Bose–Hubbard model on the checkerboard lattice at filling 1/2

Each site of the infinite checkerboard lattice (a square lattice with both diagonals in every second square) holds any number of bosons, n = b†b. A site has 4 square bonds and 2 diagonal bonds.
H = −Σ_square K_ij − ¼ Σ_diagonal K_ij + Σ u_i, with K_ij = b_i†b_j + h.c. and u = 2n(n − 1).
Bound e, the lowest energy per site at mean density ⟨n⟩ = 1/2.

Bounds and percentage ranges are rounded outwards (lower ends down, upper ends up). Gaps and other percentages come from the printed numbers.

Anderson's bound writes H as a sum of overlapping cluster Hamiltonians h, each at least its lowest level. A chemical potential handles the density: replacing u by v = u + 3n shifts e by 1.5. Each h conserves N = Σ n, so small N can be diagonalized (levels at or near the minimum are rounded down, to certified floors). For the tail of large N, h is bounded by a sum of one-site floors, since ±K_ij ≤ n_i + n_j.
A square bond has h = −K₁₂ + (2/9)(v₁ + v₂). On |1, 1⟩, |2, 0⟩ (symmetrized) it is [4/3, −2; −2, 20/9]. For N = 0…2 the lowest levels are 0, −0.3334, −0.271. For whole n the floor is (4/9)n² − (7/9)n ≥ 0.6n − 44/45 on each end, so h ≥ 0.6N − 88/45, which is at least −0.1556 from N = 3 on.
A diagonal bond has 1/4 times the h of a square bond.
So e ≥ −1.5 + 2 × (−0.3334) − 0.0834 ≥ −2.251.

For the star of bonds around a site, let h be 0.55u + 1.59n at the centre, plus the mean of 0.4u + 1.43n − 2K over its 4 square neighbours, plus the mean of 0.05u + 0.16n − 0.25K over its 2 diagonal neighbours. For N = 0…6 the lowest levels are 0, −0.226, −0.342, −0.3874, −0.3865, −0.349, −0.275, and none is below −0.167 from there to N = 13. For whole n the floor is 1.1n² − 1.76n ≥ 0.3n − 0.96 on the centre, 0.2n² − 0.3425n ≥ 0.3n − 0.485 on each of 4 tips and 0.05n² − 0.095n ≥ 0.3n − 0.78 on each of 2 tips, so h ≥ 0.3N − 4.46, which is at least −0.26 from N = 14 on. The stars add up to H with u replaced by u + 3.18n, so e ≥ −1.59 − 0.3874 ≥ −1.978.

Trial states bound e from above. The best Gutzwiller product of one-site states that was found has probabilities P(0), P(1), … ≈ 0.564, 0.375, 0.058, 0.003, <0.001, … with |⟨b⟩| = 0.69. From its unrounded amplitudes, on-site energy 0.2714 and hopping −2.1572 give e ≤ −1.885. Products of clusters of 2 sites, holding 1/4 of the square bonds, give −1.889. Those of 3 sites, holding 1/3 of the square bonds and 1/3 of the diagonal bonds, give −1.891. Those of 4 sites, holding 1/2 of the square bonds and 1/2 of the diagonal bonds, give −1.895.

In the table, a cluster's bonds first have equal weights within a class, each with its share of its ends. Then each u, n and bond gets its own weight. The chemical potential is optimized for every entry. Sectors up to the listed N (lower for a row's smaller clusters) are certified one by one, on symmetric states, which hold the lowest level by Perron–Frobenius. A star's rim is the bonds among its tips. A 4-clique is four mutually bonded sites. Gaps from the reweighted bounds to −1.895 are relative to T = 2.16, the size of the hopping energy in the cluster product.
clusters | sites | N ≤ | states in the largest sector | e ≥ (equal) | e ≥ (reweighted) | gap | seconds
bonds | 2, 2 | 24 | 13 | −2.251 | −2.251 | 16% | 0.2
triangles | 3 | 5 | 12 | −2.070 | −2.070 | 8.1% | 0.08
4-rings + diagonal bonds | 4, 2 | 6 | 16 | −2.080 | −2.064 | 7.8% | 0.09
4-cliques | 4 | 6 | 16 | −2.056 | −2.056 | 7.5% | 0.05
stars | 7 | 12 | 1197 | −1.979 | −1.977 | 3.8% | 0.8
stars with their rims | 7 | 12 | 3322 | −1.985 | −1.975 | 3.7% | 1

Once averaged over the lattice's symmetries, a state has the same ⟨n⟩, ⟨u⟩ and ⟨K⟩ throughout each class, and reweighting exploits that. The optimum of the equally weighted stars with their rims has these uncertified averages:
part | averages | its best share of the class's u or K
α: 1 site of degree 6 | ⟨n⟩ = 0.49, ⟨u⟩ = 0.210 | 0.47
β: 4 sites of degree 3 | ⟨n⟩ = 0.50, ⟨u⟩ = 0.193 | 0.42
γ: 2 sites of degree 3 | ⟨n⟩ = 0.51, ⟨u⟩ = 0.189 | 0.11
4 square bonds α–β | ⟨K⟩ = 0.96 | 0.85
2 diagonal bonds α–γ | ⟨K⟩ = 0.95 | 1.00
2 diagonal bonds β–β | ⟨K⟩ = 0.97 | <0.01
4 square bonds β–γ | ⟨K⟩ = 0.98 | 0.15
After reweighting, ⟨u⟩ = 0.208 on sites, ⟨K⟩ = 0.97 on square bonds and ⟨K⟩ = 0.96 to 0.97 on diagonal bonds. Leaving the weights of n, of u or of the bonds unoptimized gives −1.982, −1.981 or −1.984. With all weights free, also making equivalent sites agree on every P(n) up to n = 4 adds nothing visible. At the reweighted optimum (−1.975) the 7-site cluster has N = 3 and 4 with weights 0.50 and 0.50, and P(n) ≈ 0.551, 0.400, 0.048, 0.001, <0.001, … on a site of degree 6, against 0.562, 0.379, 0.056, 0.003, <0.001, … in the cluster product. Thus −1.975 ≤ e ≤ −1.895, and the Gutzwiller bound is too high by 0.46% to 4.2% of T.

With the hopping scaled by s, using reweighted stars with their rims:
s | e ≥ | Gutzwiller e ≤ | its largest |⟨b⟩|
1/4 | −0.409 | −0.361 | 0.62
1/2 | −0.905 | −0.835 | 0.67
3/4 | −1.433 | −1.351 | 0.68
5/4 | −2.523 | −2.428 | 0.70
3/2 | −3.075 | −2.976 | 0.70
2 | −4.186 | −4.081 | 0.70
As e is concave in s, the true hopping energy at s = 1 is at least (−4.186 + 1.895)/1 = −2.291 and at most (−1.895 + 0.409)/0.75 < −1.981.